Forces and potentials from energy bounds for ¹A₁, ³A₁ and ³B₂ in LiHe₂⁵⁺ (equilateral triangle, R = 2 bohr)

Two electrons move in the continuum around fixed nuclei: Li, He(1) and He(2) form an equilateral triangle of side R, where R = 2. In atomic units Ĥ = h₁ + h₂ + 1/r₁₂, with h = −∇²/2 − 3/r_Li − 2/r_He(1) − 2/r_He(2). Energies omit the nuclear repulsion, 4/2 + 2·6/2 = 8. The point group is C2v, with Li at (0, 0, 0.99), He(1) at (0, 1.00, −0.74) and He(2) at (0, −1.00, −0.74). In each of the sectors ¹A₁ (totally symmetric), ³A₁ and ³B₂ (transforming like y), the levels are E₀ ≤ E₁ ≤ …, with each multiplet counted once. What does an enclosure of E₀ prove about the exact state?

Bounds are rounded outwards (lower ones and ρ down, upper ones up), and the factor 2λ + 2c − s is rounded up. Relative widths come from the printed numbers.

Certified lower bounds on the levels of h include −6.533 (1a₁), −4.745 (2a₁), −4.308 (1b₂), −2.859 (3a₁), −2.824 (2b₂) and −2.632 (4a₁). Their sums bound the levels of Ĥ, as the repulsion is positive. Bazley's projection, 1/r₁₂ ≥ (Q r₁₂ Q)⁻¹ with Q spanned by the pairs of 34 orbitals, restores part of it:

sector | some low configurations without repulsion | Bazley's E₀ ≥ | Bazley's E₁ ≥
¹A₁ | (1a₁)² −13.066, 1a₁ 2a₁ −11.278, (2a₁)² −9.490 | −11.562 | −10.637
³A₁ | 1a₁ 2a₁ −11.278, 1a₁ 3a₁ −9.392, 1a₁ 4a₁ −9.165 | −10.729 | −8.753
³B₂ | 1a₁ 1b₂ −10.841, 1a₁ 2b₂ −9.357, 2a₁ 1b₂ −9.053 | −10.324 | −8.677

A normalized ψ of K correlated Gaussians has λ = ⟨Ĥ⟩ and r = (Ĥ − λ)ψ. Even with half its kinetic energy, h is certified to stay above −12.9. So with T the electrons' kinetic energy and any s > 0, Ĥ + c ≥ (T + s)/2 for c = 25.8 + s/2. Given ρ ≤ E₁ and μ ≥ ⟨r|(Ĥ + c)⁻¹|r⟩, the weighted Temple inequality bounds λ − E₀ by ε = μ(ρ + c)/(ρ − λ). Where Bazley's bound on E₀ is closer, ε is the distance to that. The part χ of ψ orthogonal to the exact state lies above ρ and has ⟨χ|Ĥ − E₀|χ⟩ ≤ ε, so ‖χ‖² ≤ b = ε/(ρ − λ) and ⟨χ|T|χ⟩ ≤ τ = 2ε + (2λ + 2c − s)b. By hydrogen's inequality ⟨χ|1/r|χ⟩ ≤ ‖χ‖‖∇χ‖, its 1/r₁₂ is at most √(bτ), and its Σ1/r over both electrons twice that. For an operator A ≥ 0, √⟨A⟩ obeys the triangle inequality, so the exact mean lies between the two values (√⟨ψ|A|ψ⟩ ± √⟨χ|A|χ⟩)², once the larger is divided by 1 − b. Each step is rounded outwards, with μ covering the rounding of λ, and each ± has one more unit in its last digit for the rounding of the root before it.

¹A₁ has ρ = −10.637, s = 5 and c = 28.3. Some smaller bases give:

K | λ | μ | ε | b | τ | √(T in ψ) ± √τ | exact T
32 | −11.4177 | 0.00179 | 0.0405 | 0.0519 | 1.58 | 2.60 ± 1.27 | [1, 16]
64 | −11.41846 | 0.000175 | 0.00396 | 0.00507 | 0.154 | 2.601 ± 0.394 | [4.8, 9.1]
128 | −11.418525 | 1.48×10⁻⁵ | 0.000335 | 0.000429 | 0.0131 | 2.601 ± 0.116 | [6.1, 7.4]

At K = 256 (91 s), λ = −11.4185302 and μ = 1.72×10⁻⁶. Rounding up, ε = 0.0000389, b = 0.0000389/0.7815302 = 4.98×10⁻⁵, τ = 2·0.0000389 + 28.77·4.98×10⁻⁵ = 0.00152 and √(bτ) = 0.000276.

A | mean in ψ | its root ± √(bound in χ) | exact mean | relative width
T | 6.76666 | 2.6013 ± 0.0391 | [6.56, 6.98] | 6.2%
1/r₁₂ | 1.39589 | 1.1815 ± 0.0168 | [1.356, 1.436] | 5.7%
Σ1/r_Li | 5.01195 | 2.2387 ± 0.0236 | [4.90, 5.12] | 4.4%
Σ1/r_He(1) | 1.13631 | 1.0660 ± 0.0236 | [1.08, 1.19] | 9.7%

³A₁ has ρ = −8.753, s = 5 and c = 28.3. Some smaller bases give:

K | λ | μ | ε | b | τ | √(T in ψ) ± √τ | exact T
32 | −10.7138 | 0.00150 | 0.0150 | 0.00765 | 0.261 | 2.534 ± 0.512 | [4.0, 9.4]
64 | −10.71440 | 0.000156 | 0.00156 | 0.000796 | 0.0272 | 2.534 ± 0.166 | [5.6, 7.3]
128 | −10.714460 | 2.05×10⁻⁵ | 0.000205 | 0.000105 | 0.00358 | 2.5343 ± 0.0600 | [6.12, 6.74]

At K = 256 (97 s), λ = −10.7144670 and μ = 3.04×10⁻⁶. Rounding up, ε = 0.0000303, b = 0.0000303/1.9614670 = 1.55×10⁻⁵, τ = 2·0.0000303 + 30.18·1.55×10⁻⁵ = 0.000529 and √(bτ) = 9.06×10⁻⁵.

A | mean in ψ | its root ± √(bound in χ) | exact mean | relative width
T | 6.42280 | 2.5343 ± 0.0231 | [6.30, 6.55] | 3.9%
1/r₁₂ | 0.542482 | 0.73653 ± 0.00953 | [0.528, 0.557] | 5.3%
Σ1/r_Li | 3.57123 | 1.8898 ± 0.0136 | [3.52, 3.63] | 3.1%
Σ1/r_He(1) | 1.74152 | 1.3197 ± 0.0136 | [1.705, 1.778] | 4.2%

³B₂ has ρ = −8.677, s = 5 and c = 28.3. Some smaller bases give:

K | λ | μ | ε | b | τ | √(T in ψ) ± √τ | exact T
32 | −10.3058 | 0.00136 | 0.0164 | 0.0101 | 0.346 | 2.643 ± 0.590 | [4.2, 10.6]
64 | −10.30645 | 0.000146 | 0.00176 | 0.00109 | 0.0373 | 2.643 ± 0.195 | [5.9, 8.1]
128 | −10.306513 | 1.53×10⁻⁵ | 0.000185 | 0.000114 | 0.00391 | 2.6425 ± 0.0627 | [6.65, 7.32]

At K = 256 (86 s), λ = −10.3065189 and μ = 2.83×10⁻⁶. Rounding up, ε = 0.0000341, b = 0.0000341/1.6295189 = 2.10×10⁻⁵, τ = 2·0.0000341 + 30.99·2.10×10⁻⁵ = 0.000719 and √(bτ) = 0.000123.

A | mean in ψ | its root ± √(bound in χ) | exact mean | relative width
T | 6.98300 | 2.6425 ± 0.0270 | [6.84, 7.13] | 4.2%
1/r₁₂ | 0.51612 | 0.7184 ± 0.0112 | [0.500, 0.533] | 6.4%
Σ1/r_Li | 3.47315 | 1.8636 ± 0.0158 | [3.41, 3.54] | 3.7%
Σ1/r_He(1) | 1.84655 | 1.3589 ± 0.0158 | [1.803, 1.890] | 4.7%

The total energy E is E₀ ∈ [λ − ε, λ] plus the centres' own 8. The virial theorem gives the force on a uniform stretch, −R dE/dR = E + ⟨T⟩:

state | E | E + ⟨T⟩ | dE/dR | the frame tends to
¹A₁ | [−3.4186, −3.4185] | [3.1414, 3.5615] | [−1.79, −1.57] | expand
³A₁ | [−2.7145, −2.7144] | [3.5855, 3.8356] | [−1.92, −1.79] | expand
³B₂ | [−2.3066, −2.3065] | [4.5334, 4.8235] | [−2.42, −2.26] | expand

The exact means are ordered (with overlapping ones in braces) as follows.
T: ³A₁ < {¹A₁, ³B₂}
1/r₁₂: {³B₂, ³A₁} < ¹A₁
Σ1/r_Li: {³B₂, ³A₁} < ¹A₁
Σ1/r_He(1): ¹A₁ < ³A₁ < ³B₂